Raising a lower bound one Pauli string at a time: 6 electrons in 6 orbitals of ethynol with its C1–C2 bond stretched to 2.45 Å

Ethynol (C₂H₂O, SMILES C#CO, with its heavy atoms numbered from the left), with its C1–C2 bond stretched from 1.20 to 2.45 Å. It lies in the xy plane. We keep 6 electrons in 6 localized RHF/cc-pVDZ orbitals, and freeze the other 16. Filled in the mean field: 1 = σ(C1–C2), 2 = p(C2), 3 = pz(C1). Empty: 4 = p(C1), 5 = pz(C2), 6 = σ*(C1–C2).

We keep only the states in which each of the orbital pairs (1, 6) and (2, 4) holds one up and one down electron. Orbital 3 stays full. Orbital 5 stays empty. Each electron is then a qubit, which is 0 in the first orbital of its pair and 1 in the second. Qubits 1 and 2 are the pairs' up electrons, and 3 and 4 their down electrons. Leaving out states can only raise the energy, so a lower bound for these qubits is not one for the whole active space. In Pauli strings, with rounded coefficients in millihartree and without its constant or any very small terms, H is defined as the average of this sum and its image under the exchange of qubits 1 ↔ 3 and 2 ↔ 4:
514 X1 − 575 Z1 + 265 X2 − 599 Z2 + 102 X1X2 − 173 X1Z2 − 7 Y1Y2 − 48 Z1X2 + 72 Z1Z2 + 144 X1X3 − 119 X1Z3 + 32 Z1Z3 + 138 X1X4 − 221 X1Z4 − 56 Z1X4 + 99 Z1Z4 + 50 X2X4 − 161 X2Z4 + 134 Z2Z4

E₀ is the lowest eigenvalue of this H. Its energy is linear in the moments, the expectation values of Pauli strings. As H is real, we can take the state to be real, so that strings with an odd number of Y's have moment zero. We also average the state over the exchange, so that a string and its image have the same moment. Minimizing ⟨H⟩ over all values of the moments that meet a chosen set of necessary conditions is a semidefinite program, and gives a lower bound (the moment or sum-of-squares hierarchy, or bootstrap).

The conditions that we impose are:
- Box bounds: every moment is within ±1.
- The square O†O has ⟨O†O⟩ ≥ 0 for every real combination O of the operators in a chosen basis, so that their moment matrix ⟨A†B⟩ is positive semidefinite. The basis can hold 1 and any string, times i if it has an odd number of Y's. Products follow from X² = Y² = Z² = 1, XY = iZ, YZ = iX and ZX = iY. A moment enters the program when it first appears in H or in a condition, so a larger basis can bring new unknowns. So we test a candidate on the known part of its matrix, leaving out the operators whose products with it are new moments.

This H is small enough to diagonalize, so we do that first. To make a trial state, we take the main kets of the exact lowest state, and optimize and round their amplitudes. This trial state, which we don't normalize, gives an upper bound. Its kets give the qubits in order, with Z = 1 on 0 and Z = −1 on 1.
ψ = 200|0000⟩ + 45|0100⟩ + 45|0001⟩ − 29|1010⟩ − 28|0110⟩ − 28|1001⟩ − 28|0101⟩ − 19|1100⟩ − 19|0011⟩ + 9|1101⟩ + 9|0111⟩ + 7|1110⟩ + 7|1011⟩
Its energy is U ≈ −894.751, and its correlation energy, counted from its first ket, is 58. By the gap we mean U minus the lower bound, and by a gain or loss a rise or fall of the lower bound. We also use E₀ to judge our progress and decide when to stop.

We start with these operators in the basis:
Basis: 1, X1, Z1, X2, Z2, X3, Z3, X4, Z4
The bound is then −1137.5.

At each step we look for single operators or small groups that would rule out the current minimizer, and shortlist them, mainly by cheap estimates that use ψ. We try each candidate by solving again, and keep the one that raises the bound most per operator. Those that we show or work through are picked afterwards: the winner, and a sample that favours large gains and violations. Choices are made before rounding, and ties or very near ties are broken arbitrarily. Gains, losses and computed bounds follow from the rounded gaps, so a very small gain or loss shows as zero. Moments, matrix entries, weights and other diagnostics are each rounded from unrounded values, so they can disagree in the last digits, or show as zero when small. Numbers are computed in floating point unless they are called proved. Proved bounds are rounded outwards, and the windows between them come from the printed numbers, as do percentages. By the minimizer we mean the optimal moments, taken near their analytic centre if they aren't unique.

The dual solution is a certificate: it writes ⟨H⟩ as the bound plus nonnegative terms, such as weighted squares. A term's slack is its value in ψ, so the slacks add up to the gap and show where the bound, or ψ, falls short. In a tight certificate, an operator's square can therefore have a large weight only if the operator nearly annihilates ψ. A certificate's split into squares isn't unique, so squares that we quote in different places can come from different splits. In tables, O combines the new operators, and perhaps some already in the basis, so that its square has a negative average at the minimizer.

Step 1. The gap is 242.7. We try 50 candidates, and show 10.
The off-diagonal moments that lower the minimizer's energy most, relative to ψ, are ⟨X1X3⟩ = −1.00 (−0.17 in ψ; coefficient 144 in ⟨H⟩, counting every term with this moment), ⟨X1X4⟩ = −0.89 (−0.17 in ψ; coefficient 138 in ⟨H⟩) and ⟨X1Z4⟩ = 0.46 (0.02 in ψ; coefficient −221 in ⟨H⟩).
add | O | ⟨O†O⟩ | in ψ | gain
iY1 | X1 + 0.7 iY1 + 0.7 X3 | −0.82 | 0.47 | 141.4
iY3 | X3 + 0.7 X1 + 0.7 iY3 | −0.82 | 0.47 | 141.4
iY1X2 | Z2 + iY1X2 − 0.9 Z1 | −2.3 | 1.1 | 51.3
X1X3 | Z1 − X1X3 − 1.4 | −1.6 | 0.94 | 73.8
iX1Y3, iX1Y4 | iX1Y3 + 0.9 Z3 − 0.9 Z4 − 0.9 iX1Y4 | −3.0 | 1.2 | 109.8
Z1X3 | X3 + 0.7 X1 − 0.7 Z1X3 | −0.82 | 0.47 | 65.5
iY1X4 | Z1 + 0.7 iY1X4 − 0.7 | −0.66 | 0.47 | 43.1
iY3X4 | Z4 + iY3X4 − 0.9 Z3 | −2.3 | 1.1 | 51.3
Z1Y2Y3, Z1Z2Z3 | Z1Z2Z3 − 0.7 Z2 − 0.7 Z1Y2Y3 | −0.66 | 0.49 | 39.1
X1Z3Z4 | X1 + 0.8 X3 − 0.7 X1Z3Z4 | −0.67 | 0.77 | 64.8
We keep iY1. To see why iY1 and X1 go together, note that iY1|0000⟩ = −X1|0000⟩. So this ket of ψ is annihilated by iY1 + X1. Its square averages to 0.18 in ψ, against 1.0 for iY1 alone. The new certificate has iY1 in the square of X1 + 0.76 iY1 − 0.47 Z4 + 1.17 + …, with weight 190.

Step 2. The gap is 101.3. We try 50 candidates, and show 10.
Terms with most slack, taking at most one from each block: the square of Z4 + 0.94 Z2 − 0.6 X4 − 1.31 + … with weight 57 has 64.
(a) The minimizer has ⟨X2Z4⟩ = 0.91 (0.43 in ψ; coefficient −161 in ⟨H⟩) and ⟨Z1Z2⟩ = 0.88. For O = Z2 − 0.7 Z1 − 0.7 iY2Z4,
⟨O†O⟩ = 1.98 − 1.4⟨Z1Z2⟩ − 1.4⟨X2Z4⟩ = 1.98 − 1.23 − 1.27 = −0.52, against 0.28 in ψ.
Adding iY2Z4 would bring in the new moments ⟨Y2Y4⟩ and ⟨Y1Y2Z4⟩. It gains 28.0.
(b) The minimizer has ⟨Z2⟩ = 0.84. For O = Z4 − 0.7 X2 − 0.7 Z2Z4,
⟨O†O⟩ = 1.98 − 1.4⟨X2Z4⟩ − 1.4⟨Z2⟩ = 1.98 − 1.27 − 1.18 = −0.47, against 0.21 in ψ.
Adding Z2Z4 would bring in the new moments ⟨X1Z2Z4⟩ and ⟨Z1Z2Z4⟩. It gains 56.7.
Gains from other candidates: iY2 → 54.0; iY3 and iY4 → 54.0; iY4 → 48.0; iY1Z2 → 9.4; iZ1Y2 → 35.7; iZ2Y4 → 28.0; Z1Z2X3 → 1.8; X1X2Z4 → 6.2.
We keep Z2Z4. Note that Z2Z4|0000⟩ = Z2|0000⟩. So this ket of ψ is annihilated by Z2Z4 − Z2. Its square averages to 0.35 in ψ, against 1.0 for Z2Z4 alone. The new certificate has Z2Z4 in the square of Z2Z4 − 0.72 Z2 − 0.72 Z4 + 0.52 X2 + …, with weight 60.

Step 3. The gap is 44.6. We try 50 candidates, and show 10.
Terms with most slack: the square of X1 + 0.83 iY1 − 0.8 Z4 + 1.44 + … with weight 129 has 21; 7.0(1 − ⟨Y1Y2⟩) has 6.
The minimizer has ⟨Y1Y2⟩ = 1 (0.21 in ψ; coefficient −7 in ⟨H⟩), ⟨X1X3⟩ = −0.45 (−0.17 in ψ; coefficient 144 in ⟨H⟩) and ⟨Z1⟩ = 0.86. For O = X3 + 0.8 X1 − 0.8 Y1Y2X3 + 0.6 iY1,
⟨O†O⟩ = 2.64 + 1.6⟨X1X3⟩ − 1.6⟨Y1Y2⟩ − 0.96⟨Z1⟩ = 2.64 − 0.72 − 1.60 − 0.83 = −0.51, against 1.2 in ψ.
Adding Y1Y2X3 would bring in the new moments ⟨Y1Y2X3⟩, ⟨Y1Y2X3X4⟩ and ⟨Y1Y2X3Z4⟩. It gains 4.1.
Other candidates:
add | O | ⟨O†O⟩ | in ψ | gain
iY2 | iY1 − iY2 − 0.7 X2 + 0.6 X1 | −1.6 | 0.24 | 14.9
iX1Y2 | Z1 + 0.8 iX1Y2 − 0.7 Z2 | −0.86 | 0.79 | 7.0
iZ1Y2 | iZ1Y2 − 0.8 X1 + 0.7 X2 | −0.86 | 0.79 | 8.5
Z2X3 | Z2 − 0.8 X3 + 0.8 Z2X3 + 0.6 Z3 − 0.6 Z4 − 0.9 | −0.11 | 0.20 | 1.7
iZ2Y3, iZ2Y4 | iZ2Y4 + 0.7 X4 − 0.7 iZ2Y3 | −0.68 | 0.66 | 8.4
Y2Y4 | Z2Z4 − 0.9 Z4 − 0.5 Y2Y4 + 0.3 X2 | −0.18 | 0.32 | 2.1
iY3Z4 | iY3Z4 − 0.8 X4 + 0.7 X3 | −0.86 | 0.79 | 7.0
X1Z2Z4 | Z4 − 0.8 X1 − 0.8 Z2 + 0.8 X1Z2Z4 + 0.5 Z1 − 0.6 | −0.14 | 0.59 | 2.4
X2Y3Y4 | X2 − 0.9 X2Y3Y4 + 0.5 X4 | −0.27 | 1.6 | 3.0
We keep iY2. Note that iY2|0000⟩ = −X2|0000⟩. So this ket of ψ is annihilated by iY2 + X2. Its square averages to 0.35 in ψ, against 1.0 for iY2 alone. The new certificate has iY2 in the square of X2 + 0.79 iY2 − 0.79 Z4 + 0.92 + …, with weight 40.

Step 4. The gap is 29.73. We try 50 candidates, and show 7.
The minimizer has ⟨Z1Z4⟩ = 0.38 (0.81 in ψ), ⟨Z1⟩ = 0.86 and ⟨Z2⟩ = 0.72. For O = Z2 + Z3 − Z2Z3 − 1,
⟨O†O⟩ = 4 + 4⟨Z1Z4⟩ − 4⟨Z1⟩ − 4⟨Z2⟩ = 4.00 + 1.52 − 3.44 − 2.88 = −0.80, against 0.30 in ψ.
Adding Z2Z3 would bring in the new moments ⟨X1Z2Z3⟩, ⟨Z1Z2Z3⟩ and ⟨Z1X2Z4⟩. It gains 5.41.
Other candidates:
add | O | ⟨O†O⟩ | in ψ | gain
X1Z4, iY1Z4 | X1 + iY1 − X1Z4 − iY1Z4 | −0.80 | 0.30 | 9.99
iY1Z4 | iY1 + 0.8 X1 − 0.4 iY1Z4 + 0.3 Z1 + 0.3 X3 − 0.2 Z2Z4 | −0.071 | 0.12 | 2.83
Z1Z4 | Z1 + Z4 − Z1Z4 − 1 | −0.80 | 0.30 | 4.31
X2Z4 | X2 − Z4 − X2Z4 + 1 | −0.29 | 0.13 | 10.72
Z2X4 | Z2 − X4 + Z2X4 − 1 | −0.29 | 0.13 | 10.39
X2Z3Z4 | X2 + Z3 − Z4 − X2Z3Z4 | −0.39 | 0.45 | 5.56
We keep X2Z4. Note that X2Z4|0000⟩ = X2|0000⟩. So this ket of ψ is annihilated by X2Z4 − X2. Its square averages to 0.35 in ψ, against 1.0 for X2Z4 alone. The new certificate has X2Z4 in the square of X2 − 0.88 Z2 − 0.83 Z4 − 0.7 X2Z4 + 0.8 + …, with weight 29, and its cross terms with X2Z4 supply −32 of the coefficient −161 of ⟨X2Z4⟩ in ⟨H⟩.

Step 5. The gap is 19.01. We try 50 candidates, and show 8.
Terms with most slack: the square of X1 + 0.8 iY1 − 0.43 Z4 + 1.27 + … with weight 155 has 10.0.
The minimizer has ⟨Z1Z4⟩ = 0.49 (0.81 in ψ), ⟨Z1⟩ = 0.86 and ⟨Z2⟩ = 0.79. For O = Z2 + Z3 − Z2Z3 − 1,
⟨O†O⟩ = 4 + 4⟨Z1Z4⟩ − 4⟨Z1⟩ − 4⟨Z2⟩ = 4.00 + 1.96 − 3.44 − 3.16 = −0.64, against 0.30 in ψ.
Adding Z2Z3 would bring in the new moments ⟨X1Z2Z3⟩ and ⟨Z1Z2Z3⟩. It gains 5.13.
Other candidates:
add | O | ⟨O†O⟩ | in ψ | gain
iX1Y4 | Z2 − 0.9 Z2Z4 + 0.5 Z3 − 0.4 X4 − 0.4 iX1Y4 − 0.5 | −0.069 | 0.11 | 1.40
X1Z4 | X1 − 0.6 Z4 − 0.6 X1Z4 + 0.5 iY1 + 0.6 | −0.14 | 0.057 | 6.69
Z1Z4 | Z1 + Z4 − Z1Z4 − 1 | −0.65 | 0.30 | 3.76
X2Z3 | X2 + 0.9 iY2 − 0.8 X2Z3 + 0.6 X3 + 0.6 X2Z4 − 0.4 Z2Z4 | −0.32 | 0.27 | 3.86
iX2Y4 | Z4 + 0.7 Z1 + 0.4 X4 + 0.4 iX2Y4 − 0.3 Z2Z4 − 1.3 | −0.058 | 0.34 | 0.95
iY2X4 | Z2 + 0.7 Z3 + 0.4 X2 + 0.4 iY2X4 − 0.3 Z2Z4 − 1.3 | −0.058 | 0.34 | 1.20
Z2Z3Z4 | Z2Z4 − 0.9 Z4 − 0.7 Z2Z3Z4 + 0.6 Z3 + 0.3 X2 | −0.17 | 0.33 | 2.83
We keep X1Z4. The new certificate has X1Z4 in the square of X1 + 0.74 iY1 − 0.35 X1Z4 + 0.63 + …, with weight 47.

Step 6. The gap is 12.32. We try 50 candidates, and show 7.
Terms with most slack: the square of X1 + 0.79 iY1 + 0.43 X3 + 1.18 + … with weight 147 has 6.6.
add | O | ⟨O†O⟩ | in ψ | gain
iY1Z2 | iY1 + 0.8 X1 − 0.4 iY1Z2 + 0.3 X3 + 0.3 X4 + 0.25 X2 | −0.022 | 0.14 | 0.84
Z1Z3 | Z1 + Z3 − Z1Z3 − 1 | −0.58 | 0.31 | 0.81
iY2Z4 | X2Z4 + 0.8 iY2Z4 + 0.6 X3 − 0.4 Z3 + 0.3 X1Z4 | −0.036 | 0.14 | 1.37
iY2Z4, iZ2Y4 | X2Z4 + iY2Z4 + 0.6 X3 + 0.5 X1Z4 − 0.4 Z2 + 0.4 iZ2Y4 | −0.21 | 0.18 | 3.55
X1X2X3 | X2Z4 + 0.7 X3 + 0.6 X1Z4 + 0.6 X1X2X3 + 0.4 iY2 − 0.4 Z3 | −0.035 | 0.52 | 0.53
X1Z2X3 | Z1 + Z3 − 0.9 X1Z2X3 − 2 | −0.75 | 0.45 | 5.15
X1X3Z4 | Z1 + Z3 − 0.9 X1X3Z4 − 2 | −0.75 | 0.45 | 2.99
We keep X1Z2X3.

Step 7. The gap is 7.17. We try 51 candidates, and show 7.
Terms with most slack: the square of X1 + 0.78 iY1 − 0.6 Z4 + 1.05 + … with weight 117 has 3.7.
add | O | ⟨O†O⟩ | in ψ | gain
X1X2, iX1Y2 | Z1 + 0.8 iX1Y2 + 0.6 X1X2 + 0.4 Z2 − 0.3 X1 − 1.2 | −0.057 | 0.076 | 1.49
iZ1Y2 | iY2 + 0.6 X2 − 0.5 iZ1Y2 − 0.3 iY1 − 0.25 Z2Z4 + 0.15 X3 | −0.029 | 0.077 | 1.81
X1X3 | X1X3 + 0.9 X2 − 0.9 X2Z4 − 0.9 X1Z2X3 + 0.5 X4 | −0.25 | 0.62 | 0.93
iX3Y4 | Z3 + 0.8 Z1 − 0.4 X1Z2X3 + 0.3 iX3Y4 + 0.1 X4 − 1.7 | −0.019 | 0.22 | 0.70
X3Z4 | X2 + 0.9 iY2 + 0.5 X3Z4 − 0.4 Z2 + 0.4 X4 + 0.3 X1Z4 | −0.082 | 0.083 | 1.42
X1X2X3 | Z4 + 0.6 Z3 − 0.6 Z2Z4 − 0.4 X2 − 0.4 X1X2X3 − 0.8 | −0.093 | 0.18 | 0.45
X1Z2X3Z4 | iY2 + 0.8 X2 − 0.8 X1Z2X3Z4 + 0.6 X1Z2X3 − 0.4 Z2Z4 + 0.3 X3 | −0.24 | 0.21 | 0.95
We keep iZ1Y2.

Step 8. The gap is 5.36. We try 50 candidates, and show 6.
Terms with most slack: the square of X1 + 0.79 iY1 − 0.68 Z2 + 1.1 + … with weight 92 has 3.2.
add | O | ⟨O†O⟩ | in ψ | gain
X1X4 | Z2 − 0.6 Z2Z4 − 0.4 X4 + 0.4 X1X4 − 0.25 Z1 + 0.2 X1Z2X3 | −0.014 | 0.14 | 0.29
iY2Z4 | iY2Z4 − 0.7 iY1 + 0.7 X2Z4 − 0.5 X1 − 0.4 Z2 − 0.4 X1Z2X3 | −0.28 | 0.20 | 1.05
iZ2Y4 | X4 + iZ2Y4 + 0.9 X1Z4 − 0.6 Z2 − 0.5 X1 − 0.5 X1Z2X3 | −0.11 | 0.35 | 1.34
X3Z4 | X2 + 0.9 iY2 + 0.5 X3Z4 − 0.4 Z2 + 0.4 X4 + 0.2 X1 | −0.055 | 0.11 | 1.43
X1X3Z4 | X2 + 0.6 iY2 − 0.6 X1X3Z4 − 0.3 Z4 − 0.3 X2Z4 + 0.3 X1Z2X3 | −0.12 | 0.24 | 0.64
X1Z2X3Z4 | iY2 − 0.8 X1Z2X3Z4 − 0.6 iZ1Y2 + 0.6 X1Z2X3 + 0.3 X2 | −0.21 | 0.27 | 0.82
We keep X3Z4.

Step 9. The gap is 3.93. We try 50 candidates, and show 9.
Terms with most slack: the square of X1 + 0.79 iY1 − 0.5 Z2 + 1.03 + … with weight 173 has 2.6.
The minimizer has ⟨X1X2X3Z4⟩ = 0.299 (0.03 in ψ; coefficient 0 in ⟨H⟩), ⟨Z1⟩ = 0.898, ⟨X1X3⟩ = −0.194 and ⟨X2Z4⟩ = 0.423. For O = X1 + 0.9 iY1 − 0.5 X2X3Z4 + 0.4 X3,
⟨O†O⟩ = 2.22 − 1.8⟨Z1⟩ − ⟨X1X2X3Z4⟩ + 0.8⟨X1X3⟩ − 0.4⟨X2Z4⟩ = 2.220 − 1.616 − 0.299 − 0.155 − 0.169 = −0.019, against 0.24 in ψ.
Adding X2X3Z4 would bring in the new moments ⟨X1Z2Z3X4⟩ and ⟨X1Z2Z3Z4⟩. It gains 0.84.
Gains from other candidates: X1Z2 → 0.21; iY1X3 → 0.49; iY2Z4 → 0.66; Z2X4 → 0.84; Z3X4 → 0.21; iY1Z2Z4 → 0.20; X1X3Z4 → 0.41; X1Z2X3Z4 → 0.37.
We keep X2X3Z4.

Step 10. The gap is 3.09. We try 50 candidates, and show 6.
add | O | ⟨O†O⟩ | in ψ | gain
iY1Z4 | iY1Z4 + 0.9 X1Z4 − 0.7 iY2 + 0.6 Z2Z4 − 0.4 X2Z4 − 0.3 Z2 | −0.032 | 0.079 | 0.45
Z1X2X3 | X2X3Z4 + 0.9 iY2 − 0.9 iZ1Y2 − 0.9 Z1X2X3 + 0.8 Z1 − 0.7 Z4 | −0.023 | 0.31 | 0.25
iX1Z2X3Y4 | (no short one found with round coefficients and a sizeable violation) | – | – | 0.76
X1Z2Z3X4 | Z1 + 0.4 Z3 − 0.4 X1Z2X3 − 0.4 X1Z2Z3X4 − 1.5 | −0.055 | 0.064 | 0.12
Z1X2X3Z4 | iY2 − iZ1Y2 + X2X3Z4 − Z1X2X3Z4 | −0.32 | 0.25 | 0.25
iZ1Y2X3Z4 | X2X3Z4 + iZ1Y2X3Z4 − 0.8 iZ1Y2 − 0.7 X2 + 0.6 Z2 − 0.5 X3 | −0.16 | 0.28 | 0.14
We keep iX1Z2X3Y4.

Step 11. The gap is 2.329. We try 50 candidates, and show 9.
Terms with most slack: the square of X1 + 0.74 iY1 − 0.42 Z4 + 1.06 + … with weight 202 has 1.4.
add | O | ⟨O†O⟩ | in ψ | gain
Z1X2 | Z1X2 + 0.9 iZ1Y2 − 0.5 Z4 + 0.3 X3Z4 − 0.3 X2X3Z4 − 0.2 X1Z4 | −0.051 | 0.088 | 0.159
Z1X2, iY2X3Z4 | Z1X2 − X2X3Z4 + 0.8 iZ1Y2 − 0.8 iY2X3Z4 − 0.5 Z1 + 0.5 X3Z4 | −0.54 | 0.20 | 0.235
X3X4 | (no short one found with round coefficients and a sizeable violation) | – | – | 0.531
X1Z3Z4 | Z2 − X1Z4 + X1Z3Z4 − 0.8 Z2Z4 − 0.4 X4 − 0.2 X3Z4 | −0.21 | 0.21 | 0.104
Z1X3Z4 | Z1X3Z4 − 0.9 X3Z4 + 0.8 Z2 − 0.3 X1 + 0.3 X2 − 0.7 | −0.15 | 0.21 | 0.248
iY2X3Z4 | X2X3Z4 + 0.8 iY2 − 0.8 iZ1Y2 + 0.8 iY2X3Z4 − 0.4 X3 + 0.3 Z1 | −0.20 | 0.14 | 0.186
iY1Z2X3Z4 | X1 + 0.9 iY1 − 0.8 iY1Z2X3Z4 − 0.6 iZ1Y2 − 0.6 X1Z2X3 − 0.5 X2 | −0.15 | 0.28 | 0.159
Z1X2X3Z4 | iY2 − iZ1Y2 + X2X3Z4 − Z1X2X3Z4 | −0.54 | 0.25 | 0.135
iZ1Y2X3Z4 | X2X3Z4 + iZ1Y2X3Z4 − 0.9 iZ1Y2 − 0.8 X2 + 0.6 Z2 − 0.5 X3 | −0.32 | 0.32 | 0.183
We keep X3X4.

Step 12. The gap is 1.798. We try 50 candidates, and show 8.
add | O | ⟨O†O⟩ | in ψ | gain
X1X2, iY1X2 | X1X2 + iY1X2 + 0.6 Z3 + 0.5 Z2Z4 − 0.2 iY2 − 0.8 | −0.061 | 0.14 | 0.389
iY2Z4 | iY1 − iY2Z4 + 0.8 X1 + 0.7 Z2 − 0.7 X2Z4 − 0.4 Z2Z4 | −0.060 | 0.12 | 0.311
iX3Y4 | Z1 + X3X4 + 0.8 iX3Y4 − 0.5 X3 + 0.4 X2X3Z4 − 0.8 | −0.050 | 0.12 | 0.162
iY1Z2X3 | X1Z2X3 + iY1Z2X3 + 0.3 Z4 + 0.24 X3X4 − 0.2 X2X3Z4 | −0.013 | 0.013 | 0.233
iZ1Y2Z4 | X1 + 0.9 iY1 − 0.7 iZ1Y2Z4 + 0.53 Z2 − 0.4 X2 − 0.3 Z2Z4 | −0.011 | 0.089 | 0.250
Z1X3X4 | Z1 + X3X4 − Z1X3X4 − 1 | −0.24 | 0.069 | 0.078
iZ2X3Y4 | Z3 + 0.3 iZ2X3Y4 − 0.23 X1Z2X3 − 0.2 X2X3Z4 − 0.1 iX1Z2X3Y4 − 1 | −0.016 | 0.043 | 0.277
Z1X2X3Z4 | iY2 − iZ1Y2 + X2X3Z4 − Z1X2X3Z4 + 0.3 X1Z4 + 0.3 X1Z2X3 | −0.15 | 0.21 | 0.041
We keep iY2Z4.

Step 13. The gap is 1.487. We try 51 candidates, and show 6.
Terms with most slack: the square of X1 + 0.71 iY1 + 0.47 X2 + 1.17 + … with weight 161 has 0.79.
add | O | ⟨O†O⟩ | in ψ | gain
iY4 | (no short one found with round coefficients and a sizeable violation) | – | – | 0.486
iX3Y4 | X2Z4 + iY2Z4 + 0.8 X3X4 + 0.7 iX3Y4 − 0.3 | −0.079 | 0.10 | 0.082
X2X3X4, iX2X3Y4 | Z2 − 0.8 iX2X3Y4 − 0.7 X2X3X4 + 0.3 X2Z4 − 1 | −0.079 | 0.10 | 0.166
iY2X3Z4 | X1 + iY1 + 0.8 iY2X3Z4 + 0.6 X2X3Z4 + 0.4 X4 + 0.3 X2Z4 | −0.049 | 0.11 | 0.067
iZ2X3Y4 | X2 + iY2Z4 + X3X4 + iZ2X3Y4 | −0.23 | 0.26 | 0.048
Y1Z2X3Y4 | iX1Z2X3Y4 − Y1Z2X3Y4 − 0.7 X2 − 0.7 iY2 − 0.4 X4 + 0.3 Z2Z4 | −0.041 | 0.067 | 0.046
We keep iY4. Note that iY4|0000⟩ = −X4|0000⟩. So this ket of ψ is annihilated by iY4 + X4. Its square averages to 0.35 in ψ, against 1.0 for iY4 alone. The new certificate has iY4 in the square of Z2Z4 − 0.99 X4 − 0.87 iY4 − 1.06 + …, with weight 10.

Steps 14 to 17, showing only what we keep:
step | gap | add | O | ⟨O†O⟩ | in ψ | gain
14 | 1.001 | Z1X3Z4 | (no short one found with round coefficients and a sizeable violation) | – | – | 0.310
15 | 0.691 | iY2X3 | (no short one found with round coefficients and a sizeable violation) | – | – | 0.293
16 | 0.398 | X1X3 | (no short one found with round coefficients and a sizeable violation) | – | – | 0.109
17 | 0.289 | iY1Z2Z4 | (no short one found with round coefficients and a sizeable violation) | – | – | 0.134

With 17 operators added, the bound is −894.906 and the gap is 0.155. We stop here, because little is left to gain in this way.

Putting every allowed operator into the basis would leave a gap of 0.099.

The sum-of-squares certificate for the conditions that we chose, rounded to rational numbers and verified in exact arithmetic, proves E₀ ≥ −894.907. These are some of its main squares:
weight | operator | slack
186 | X1 + 0.79 iY1 − 0.41 Z4 + 0.88 + … | 0.077
47 | X2 + 0.93 iY2 − 0.54 X2Z4 + 0.76 + … | 0.034
21 | Z3 + 0.66 Z1 − 0.62 iY2Z4 − 1.62 + … | 0.035
8.7 | X3Z4 + 0.71 Z1 − 0.7 Z1X3Z4 − 0.63 + … | 0.007
3.0 | Z2Z4 − 0.87 X2Z4 − 0.76 Z2 + 1.04 + … | 0.002

With the trial state, we have proved −894.907 ≤ E₀ ≤ −894.751, a window of 0.156, or 0.27% of ψ's correlation energy. Our earlier diagonalization gave E₀ ≈ −894.850, so the lower bound is off by 0.057 and the upper by 0.099.